13 + 2 unequal charges on the sphere S² with the logarithmic repulsion −ln r

15 classical particles lie on the unit sphere in ℝ³: 13 of kind A with charge q = 1 and 2 of kind B with charge q = 3. A pair at chord distance r has the energy qq′ times −ln r. Enclose the lowest total energy E₀.

Bounds are rounded outwards (lower ones down, upper ones up). Unless stated otherwise, gaps come from the printed bounds.

With t = x·y = 1 − r²/2, two unit charges have f(t) = −½ ln(2 − 2t). The zonal polynomials of S² are P₁ = t, P₂ = (3t² − 1)/2, P₃ = (5t³ − 3t)/2, P₄ = (35t⁴ − 30t² + 3)/8, … By the addition theorem, Σ_ij z_i z_j P_k(t_ij) ≥ 0 for any weights z.

First take z = q. Then any h = Σ c_k P_k ≤ f with c₁, c₂, … ≥ 0 gives E₀ ≥ [361c₀ − 31h(1)]/2, as Σq = 19 and Σq² = 31. That is the Delsarte–Yudin problem for M = 361/31 ≈ 11.645 equal particles. If their low multipoles vanished, a particle's partners would have Σ t^j = M⟨t^j⟩ − 1, with the uniform average ⟨t^j⟩, that is −1, 2.8817, −1, 1.329, −1, … The best h of degree m touches f at the nodes t of their Gauss or Radau rule, with weights w, and proves 15.5 Σ w f. The table uses the unrounded t and w.
m | t (w) | f(t) | lower bound
1 | −0.094 (10.65) | −0.3915 | −64.6
2 | −1 (2.57), 0.195 (8.07) | −0.6931, −0.2381 | −57.45
3 | −0.644 (4.94), 0.382 (5.7) | −0.5951, −0.1057 | −54.92
4 | −1 (0.94), −0.460 (4.78), 0.435 (4.92) | −0.6931, −0.5358, −0.06127 | −54.50

A single h touches f at the same t for all pairs, whatever their charges. Instead give pairs of the kinds a and b their own h_ab = c_ab + Σ G_k[a, b] P_k ≤ f. If the matrices G_k are positive semidefinite, each multipole term T_k = ½ Σ_ij q_i q_j G_k[a_i, a_j] P_k(t_ij) is nonnegative, and E is a constant plus Σ_pairs qq′(f − h_ab) + Σ T_k. A certificate of degree 4, checked in interval arithmetic, is
h_AA = −0.23196 + 0.6511 P₁ + 0.2701 P₂ + 0.1181 P₃ + 0.0378 P₄
h_AB = −0.25155 + 0.5926 P₁ + 0.1994 P₂ + 0.0589 P₃ + 0.0092 P₄
h_BB = −0.27397 + 0.5394 P₁ + 0.1473 P₂ + 0.0294 P₃ + 0.0023 P₄
The G_k pass an exact positivity test, with determinants 2.9×10⁻⁵, 2.5×10⁻⁵, 2.9×10⁻⁶, 2.3×10⁻⁶. The constant is qq′c_ab for each pair, less ½q² Σ_k G_k[a, a] for each particle:
E₀ ≥ 78 × (−0.23196) + 78 × (−0.25155) + 9 × (−0.27397) − 6.5 × 1.0771 − 9 × 0.7184 = −53.64626.

Semidefinite programs give the best certificates. The middle columns are the dual optimum's nearest shell with at least 0.05 partners, as t (partners), and are uncertified.
degree | A around A | A around B | B around B | lower bound | seconds
1 | −0.019 (12) | −0.146 (13) | −0.289 (1) | −64.4 | 0.07
2 | 0.301 (9.24) | 0.108 (9.55) | −0.121 (1) | −57.06 | 0.09
4 | 0.602 (4.99) | 0.249 (7.76) | −0.09 (0.6) | −53.641 | 0.1
5 | 0.631 (4.38) | 0.321 (6.18) | −0.046 (0.8) | −53.368 | 0.2
6 | 0.641 (3.97) | 0.347 (6.43) | 0.012 (0.14) | −53.2904 | 0.2
10 | 0.642 (3.9) | 0.347 (6.64) | −0.681 (0.14) | −53.2877 | 0.3
18 | 0.642 (3.89) | 0.348 (6.63) | −0.684 (0.19) | −53.2866 | 0.7

The best of 800 numerical descents (point group C2v) has its nearest pairs in these ranges (up to four in a row).
pairs | t (partners) | energy of all such pairs
A around A | 0.69 to 0.57 (4), 0.46 (0.15), 0.07 to 0.03 (1.54), −0.11 to −0.18 (1.69) | −21.5696
A around B | 0.4 to 0.34 (6), −0.3 (4), −0.47 (1), −0.89 (2) | −26.5421
B around B | −0.56 (1) | −5.1227
So −53.2866 ≤ E₀ ≤ −53.2344. Relative to the correlation energy (the 21.37 saved over random positions), the gap is 5.9% with a single h of degree 4, and with matrices 52% at degree 1, 18% at 2, 1.9% at 4, 0.63% at 5, 0.26% at 6, 0.25% at 10 and 0.24% at 18.

From unrounded values, the last gap comes from f − h on AA pairs (28%), T₆ (14%), f − h on AB pairs (14%), T₉ (12%) and other terms, each no larger (32% in all). In the degree-18 certificate, the top eigenvectors of G₁, G₂, …, times the charges, weight a B 2.67, 2.03, 1.18, 0.19, −0.81 times as much as an A, against the charge ratio 3.